The second gap of the optical superlattice 1.5 cos 2x + 4 cos 6x + 5 cos 8x

An atom on the infinite line has H = −d²/dx² + V with V = 1.5 cos 2x + 4 cos 6x + 5 cos 8x, of period π, in recoil units. Bound the gap between bands 2 and 3.

Bounds are rounded outwards (lower ones down, upper ones up). Percentages, and bounds on the gap for this V, come from the printed numbers.

V is even, so by Floquet theory gap n lies between the levels aₙ and bₙ that grow out of cos nx and sin nx. Here they are a₂ and b₂, of period π. Subdividing the period proves V ≥ v = −7.2, against −10.5 from the amplitudes alone.

a₂ is the second level among 1, cos 2x, cos 4x, …, where
V × 1 = 1.5 cos 2x + 4 cos 6x + 5 cos 8x
V cos 2x = 0.75 + 2.75 cos 4x + 2.5 cos 6x + 2 cos 8x + 2.5 cos 10x
V cos 4x = 2.75 cos 2x + 2.5 cos 4x + 0.75 cos 6x + 2 cos 10x + 2.5 cos 12x
V cos 6x = 2 + 2.5 cos 2x + 0.75 cos 4x + 0.75 cos 8x + 2 cos 12x + 2.5 cos 14x
V cos 8x = 2.5 + 2 cos 2x + 0.75 cos 6x + 0.75 cos 10x + 2 cos 14x + 2.5 cos 16x
Twice the mean of f(H − E)g, for f and g up to cos 8x, is the matrix

  [−2E, 1.5, 0, 4, 5]
  [1.5, 4 − E, 2.75, 2.5, 2]
  [0, 2.75, 18.5 − E, 0.75, 0]
  [4, 2.5, 0.75, 36 − E, 0.75]
  [5, 2, 0, 0.75, 64 − E]

At E = 3.409 its pivots in Gaussian elimination (exact in sign) are −6.82, 0.921, 6.88, 9.85 and −0.323. As two are negative, min–max gives a₂ < 3.409. On the omitted waves H − E ≥ q² + v − E, where q ≥ 10 is the wave number. So the Schur complement is at least the matrix minus Σ uuᵀ/(q² + v − E), with u each wave's column of couplings. For the lower bound take E = 3.358:

omitted | u | denominator
cos 10x | (0, 2.5, 2, 0, 0.75) | 100 − 7.2 − 3.358 = 89.442
cos 12x | (0, 0, 2.5, 2, 0) | 144 − 7.2 − 3.358 = 133.442
cos 14x | (0, 0, 0, 2.5, 2) | 196 − 7.2 − 3.358 = 185.442
cos 16x | (0, 0, 0, 0, 2.5) | 256 − 7.2 − 3.358 = 245.442

The entries that change are
(2, 2): 0.642 − 6.25/89.442 ≈ 0.5721223
(2, 3): 2.75 − 5/89.442 ≈ 2.6940979
(2, 5): 2 − 1.875/89.442 ≈ 1.9790367
(3, 3): 15.142 − 4/89.442 − 6.25/133.442 ≈ 15.0504415
(3, 4): 0.75 − 5/133.442 ≈ 0.7125305
(3, 5): 0 − 1.5/89.442 ≈ −0.0167706
(4, 4): 32.642 − 4/133.442 − 6.25/185.442 ≈ 32.5783212
(4, 5): 0.75 − 5/185.442 ≈ 0.7230374
(5, 5): 60.642 − 0.5625/89.442 − 4/185.442 − 6.25/245.442 ≈ 60.5886767

The pivots become −6.72, 0.907, 7.05, 9.82 and 0.521. As only one is negative, a₂ ≥ 3.358.

b₂ is the lowest level among sin 2x, sin 4x, sin 6x, …, where
V sin 2x = −1.25 sin 4x − 2.5 sin 6x + 2 sin 8x + 2.5 sin 10x
V sin 4x = −1.25 sin 2x − 2.5 sin 4x + 0.75 sin 6x + 2 sin 10x + 2.5 sin 12x
V sin 6x = −2.5 sin 2x + 0.75 sin 4x + 0.75 sin 8x + 2 sin 12x + 2.5 sin 14x
V sin 8x = 2 sin 2x + 0.75 sin 6x + 0.75 sin 10x + 2 sin 14x + 2.5 sin 16x
V sin 10x = 2.5 sin 2x + 2 sin 4x + 0.75 sin 8x + 0.75 sin 12x + 2 sin 16x + 2.5 sin 18x
Up to sin 10x the matrix is

  [4 − E, −1.25, −2.5, 2, 2.5]
  [−1.25, 13.5 − E, 0.75, 0, 2]
  [−2.5, 0.75, 36 − E, 0.75, 0]
  [2, 0, 0.75, 64 − E, 0.75]
  [2.5, 2, 0, 0.75, 100 − E]

At E = 3.519 its pivots are 0.481, 6.73, 14.6, 31.5 and −0.800. As one is negative, b₂ < 3.519. For the lower bound take E = 3.516:

omitted | u | denominator
sin 12x | (0, 2.5, 2, 0, 0.75) | 144 − 7.2 − 3.516 = 133.284
sin 14x | (0, 0, 2.5, 2, 0) | 196 − 7.2 − 3.516 = 185.284
sin 16x | (0, 0, 0, 2.5, 2) | 256 − 7.2 − 3.516 = 245.284
sin 18x | (0, 0, 0, 0, 2.5) | 324 − 7.2 − 3.516 = 313.284

The entries that change are
(2, 2): 9.984 − 6.25/133.284 ≈ 9.93711
(2, 3): 0.75 − 5/133.284 ≈ 0.71249
(2, 5): 2 − 1.875/133.284 ≈ 1.98593
(3, 3): 32.484 − 4/133.284 − 6.25/185.284 ≈ 32.42026
(3, 4): 0.75 − 5/185.284 ≈ 0.72301
(3, 5): 0 − 1.5/133.284 ≈ −0.01125
(4, 4): 60.484 − 4/185.284 − 6.25/245.284 ≈ 60.43693
(4, 5): 0.75 − 5/245.284 ≈ 0.72962
(5, 5): 96.484 − 0.5625/133.284 − 4/245.284 − 6.25/313.284 ≈ 96.44352

The pivots become 0.484, 6.71, 14.6, 31.8 and 0.981. As none is negative, b₂ ≥ 3.516.

So 0.107 ≤ b₂ − a₂ ≤ 0.161. With other numbers of waves in each sector:

waves | a₂ | b₂ | uncertainty/gap | time
2 | [2.5, 4.3] | [3.45, 3.84] | 1417% | 3 ms
3 | [3.27, 3.79] | [3.49, 3.67] | 453% | 3 ms
4 | [3.34, 3.52] | [3.510, 3.594] | 171% | 3 ms
5 | [3.358, 3.409] | [3.5167, 3.5184] | 34% | 2 ms
6 | [3.3621, 3.3656] | [3.51684, 3.51702] | 2.4% | 2 ms
7 | [3.36232, 3.36289] | [3.516848, 3.516947] | 0.43% | 2 ms
8 | [3.362342, 3.362435] | [3.516851, 3.516870] | 0.072% | 2 ms
9 | [3.3623453, 3.3623521] | [3.51685175, 3.51685197] | 0.0045% | 2 ms
10 | [3.36234550, 3.36234606] | [3.51685176, 3.51685177] | 0.00037% | 4 ms

The gap therefore lies in [0.15450570, 0.15450627].

Perturbatively, a₂ − b₂ is about twice the amplitude for scattering from wave number −2 to 2. Keeping only forward steps:
−2 → 0 → 2: 0.75×0.75/4 ≈ 0.1406
Twice that is about 0.281, with the wrong sign.

Changing one amplitude:

amplitude of cos 8x | a₂ − b₂
−5 | [−0.193, −0.192]
0 | [−0.186, −0.185]
2.5 | [−0.174, −0.173]
5 | [−0.155, −0.154]
10 | [−0.0979, −0.0978]
15 | [−0.0155, −0.0154]